Sharing out the kinetic energy in HeH₄⁵⁺ as a crossed bow tie

Nucleus 1 (charge 2) is at (0,0,0); nuclei 2,3 (charge 1) are at height z = 2, 1 from the z axis, at azimuths 0° and 180°; nuclei 4,5 (charge 1) are at height z = −2, 1 from the z axis, at azimuths 90° and 270°. They are held fixed. An electron in ℝ³, at distances r₁, …, r₅ from them, has H = −½Δ − 2/r₁ − 1/r₂ − 1/r₃ − 1/r₄ − 1/r₅ in atomic units. How well do fragments of fewer than 5 nuclei bound its ground energy E from below?

Bounds are rounded outwards (lower ones down, upper ones up). Gaps, and the percentages of them closed, come from the printed bounds.

The point group D₂d makes the sites within {2–5} equivalent. The distances are
site | to 1 | to 2 | to 3 | to 4 | to 5
1 | 0 | 2.24 | 2.24 | 2.24 | 2.24
2 | 2.24 | 0 | 2 | 4.24 | 4.24

If H is an average of Hamiltonians with charges on fewer sites, E is at least the average of their ground energies, since H's ground state is a trial state for each of these fragments. If each fragment's weight is shared among its images under D₂d, it's enough to match the total charges 2 on {1} and 4 on {2–5}. Single atoms do best with charge 6 each and the weights 1/3 and 2/3, which gives E ≥ −18. For more sites, a search with linear programs picks weights, and charges in steps of 0.5. Pairs are certified in spheroidal coordinates, larger fragments by Birman–Schwinger.

With nearest-neighbour pairs:
−½Δ − 3/r₁ − 3/r₂ (sites 2.24 apart) ≥ −5.905, weight 2/3
−½Δ − 3/r₂ − 3/r₃ (sites 2 apart) ≥ −6.108, weight 1/3
The charges add up: (2/3)(3) = 2 on {1}; (2/3)(3) + (1/3)(6) = 4 on {2–5}. So E ≥ −(2/3)(5.905) − (1/3)(6.108) ≥ −5.973.

With all pairs:
−½Δ − 3/r₁ − 3/r₂ (sites 2.24 apart) ≥ −5.905, weight 2/3
−½Δ − 3/r₂ − 3/r₄ (sites 4.24 apart) ≥ −5.209, weight 1/3
The charges add up: (2/3)(3) = 2 on {1}; (2/3)(3) + (1/3)(6) = 4 on {2–5}. So E ≥ −(2/3)(5.905) − (1/3)(5.209) ≥ −5.673.

With triples:
−½Δ − 2/r₁ − 2/r₂ − 2/r₄ (sites 2.24, 2.24, 4.24 apart) ≥ −3.846, weight 1
Its images average to H, so E ≥ −3.846.

With quadruples:
−½Δ − 2/r₁ − 1/r₂ − 1.5/r₃ − 1.5/r₄ (sites 2.24, 2.24, 2.24, 2, 4.24, 4.24 apart) ≥ −3.837, weight 1
Its images average to H, so E ≥ −3.837.

All 5 nuclei together, with 17 Sturmian shells each, give −3.803 ≤ E ≤ −3.785 in 3.4 s. Gaps are measured from −3.785.
fragments | site sets tried | lower | gap/(−E) | previous gap closed | added time
atoms | 2 | −18 | 376% | – | –
nearest-neighbour pairs | 2 | −5.973 | 58% | 85% | 0.1 s
all pairs | 3 | −5.673 | 50% | 14% | 80 ms
triples | 3 | −3.846 | 1.6% | 97% | 5.6 s
quadruples | 2 | −3.837 | 1.4% | 15% | 6.2 s
About 53% of the last gap is slack in the fragments' own floors, judging by uncertified energies.

By weight, the chosen pairs are 2.91 apart, against 2.99 over all 10 pairs. Searching again without one pair and its equivalents takes −5.673 to −8.472 for {1,2} and −5.973 for {2,4}. The pair bound lets each fragment choose its own state, with these uncertified moments:
state | ⟨−½Δ⟩ | ⟨1/r⟩ at 1 | ⟨1/r⟩ at 2–5
{1,2}, charges 3, 3 | 4.24 | 1.69 | 1.69
{2,4}, charges 3, 3 | 4.49 | – | 1.62
all 5 | 2.0 | 1.98 | 0.451
On average they pay 4.32 of kinetic energy for 9.99 of attraction, where the real state pays 2.0 for 5.8.

The nuclei repel by at least 5.520, so the −5.973 from nearest-neighbour pairs, unlike the atoms' bound, puts this geometry above −2, the energy of He⁺ and 4 distant bare nuclei.